The 3pπ level of NB¹¹⁺ at R = 2 bohr

An electron in ℝ³ has H = −½Δ − 7/r_A − 5/r_B in atomic units, with A and B fixed 2 apart. In ξ = (r_A+r_B)/2 and η = (r_B−r_A)/2, 3pπ has axial angular momentum m = 1, one node in ξ and no node in η. We enclose the 3pπ eigenvalue E.

Bounds are rounded outwards (lower ones down, upper ones up). Gaps and percentages come from the printed numbers, unless stated otherwise.

At R = 0 the level is the 3p state of charge 12, at −8. At large R, 3pπ becomes A's n = 3 parabolic state with n₁ = 1, n₂ = 0, at −49/18.

With E = −(1/2)p², 2r_Ar_B(H−E) splits into
X = −∂(ξ²−1)∂ + 1/(ξ²−1) + p²(ξ²−1) − 24ξ on ξ > 1 and Y = −∂(1−η²)∂ + 1/(1−η²) + p²(1−η²) − 4η on |η| < 1.
Let α be X's second eigenvalue, and β Y's lowest. Both grow with p, and they cancel at the p of 3pπ. So any p and λ with α ≥ λ ≥ −β prove E ≥ −(1/2)p², and the reverse inequalities prove the reverse.

For a lower bound take p = 3.04 and λ = −7.3, and put ν = 24/2p = 75/19 and x = 6.08(ξ−1). Expand in Laguerre functions, f = √x e^(−x/2) Σ cₖLₖ⁽¹⁾(x), whose squared norms go as the binomials C(k+1,1). X is the diagonal 12.16(k+1) − ν(ν−1) − 24, plus D†D with D = x d/dx + x/2 − 56/19, minus 3.04/(x+12.16). D†D is a sum of squares that link neighbouring k. The last term is −1/4 plus more squares, since f²x/(x+12.16) is the minimum of (f−d)² + xd²/12.16 over a second series d with coefficients dₖ. Dropping the squares that reach k ≥ 3 can only lower X + 7.3. It leaves a diagonal tail ≥ 20.0 and this form, exact in the proof and rounded here:
−16.42c₀² − 8.529c₁² + 23.69c₂² + (2.447c₀ + 2c₁)² + 2(1.447c₁ + 3c₂)² + 0.25(c₀ − d₀)² + 0.5(c₁ − d₁)² + 0.75(c₂ − d₂)² + 0.04112(d₀ − d₁)² + 0.1234(d₁ − d₂)².
Gaussian elimination, here and below on the exact form, gives the pivots 0.291 (d₀), −10.4 (c₀), 0.659 (d₁), 2.06 (c₁), 0.846 (d₂), 5.68 (c₂). Each negative one counts an eigenvalue under λ, and with one negative pivot, α ≥ −7.3.

On series Σ (2l+1)uₗPₗ⁽¹⁾(η) of associated Legendre functions, Y − 7.3 has the form Σ C(l+1,2)[(2l+1)(l²+l−11.3)uₗ² + 4(l+2)(uₗ−uₗ₊₁)² + 9.2416(l+2)(l+3)(uₗ−uₗ₊₂)²/(2l+3)]. Dropping the squares that reach l ≥ 7 leaves a tail ≥ 44.7 and this symmetric 6×6 band matrix:
l | diagonal | to l+1 | to l+2 | pivot
1 | 6.280 | −12 | −22.18 | 6.28
2 | 59.71 | −48 | −79.21 | 36.8
3 | 404.4 | −120 | −184.8 | 104
4 | 1575 | −240 | −352.9 | 452
5 | 3930 | −420 | – | 2190
6 | 9154 | – | – | 8382
With no negative pivot, β ≥ 7.3 and E ≥ −(1/2)(3.04)² ≥ −4.621.

For an upper bound keep every square, but set the coefficients with k ≥ 3 or l ≥ 7 to zero, which can only raise α and β. At p = 3.02, λ = −7.4 and ν = 600/151, X + 7.4 gives
−16.59c₀² − 9.011c₁² + 22.72c₂² + (2.474c₀ + 2c₁)² + 2(1.474c₁ + 3c₂)² + 3(0.4735c₂)² + 0.25(c₀ − d₀)² + 0.5(c₁ − d₁)² + 0.75(c₂ − d₂)² + 0.04139(d₀ − d₁)² + 0.1242(d₁ − d₂)² + 0.2483d₂²,
with pivots 0.291 (d₀), −10.4 (c₀), 0.660 (d₁), 1.77 (c₁), 1.09 (d₂), −2.00 (c₂), so α < −7.4. Y − 7.4 gives Σ C(l+1,2)[(2l+1)(l²+l−11.4)uₗ² + 4(l+2)(uₗ−uₗ₊₁)² + 9.1204(l+2)(l+3)(uₗ−uₗ₊₂)²/(2l+3)], which is about −5.5 at (u₁, u₂, u₃, u₄, u₅, u₆) = (25, 8, 3, 1, 0, 0). So β < 7.4 and E < −4.560.

Keeping N Laguerre and L Legendre terms, and tuning p, gives these bounds on E. The spreads are the distances between the two bounds on α, and on β, at the true p.
N | L | α spread | β spread | lower | upper | gap/(−E) | time
0 | 0 | – | – | −8.09 | none | – | 6 ms
3 | 2 | 0.01 | 8 | −6.39 | −4.42 | 43% | 8 ms
3 | 4 | 0.01 | 0.7 | −4.73 | −4.58 | 3.3% | 8 ms
3 | 6 | 0.01 | 0.005 | −4.5924 | −4.5893 | 0.068% | 8 ms
4 | 8 | 4×10⁻⁵ | 1×10⁻⁵ | −4.5901444 | −4.5901351 | 0.00020% | 8 ms
5 | 10 | 7×10⁻⁷ | 8×10⁻⁹ | −4.59013793 | −4.59013779 | 3.1×10⁻⁶% | 8 ms
The first row, with no squares, solves 8p + 12/p − 144/p² = 26.25. With long cuts but one whole group of squares omitted, the bound is −6.17 without p²(1−η²) (34% too low), −5.30 without D†D (15% too low), −5.04 without 4(1−η) (9.8% too low) and −4.601 without the differences of the dₖ (0.24% too low).

Uncertified, the eigenfunctions of X and Y for 3pπ have ⟨ξ⟩ = 1.695, ⟨ξ²⟩ = 3.202, ⟨η⟩ = 0.572 and ⟨η²⟩ = 0.427. So ⟨1/r_A⟩ = (1.695 + 0.572)/(3.202 − 0.427) = 0.817, ⟨1/r_B⟩ = (1.695 − 0.572)/(3.202 − 0.427) = 0.405. Their unrounded values give ⟨−½Δ⟩ = 3.15 and, by the virial theorem, dE/dR = 0.72.

Changing the number of ξ nodes from 1, cuts that reach a gap of 0.01% before rounding give:
level | ξ, η nodes | p | N | L | E
2pπ | 0, 0 | 4.1 | 3 | 8 | [−8.5990, −8.5987]
3pπ | 1, 0 | 3.0 | 4 | 7 | [−4.5902, −4.5901]
4pπ | 2, 0 | 2.4 | 5 | 6 | [−2.9087, −2.9085]
5pπ | 3, 0 | 2.0 | 6 | 6 | [−2.0148, −2.0146]
6pπ | 4, 0 | 1.7 | 9 | 5 | [−1.4789, −1.4787]
Written as −144/(2(n−δ)²), their midpoints have the quantum defects δ ≈ −0.894, −0.961, −0.975, −0.978 and −0.978.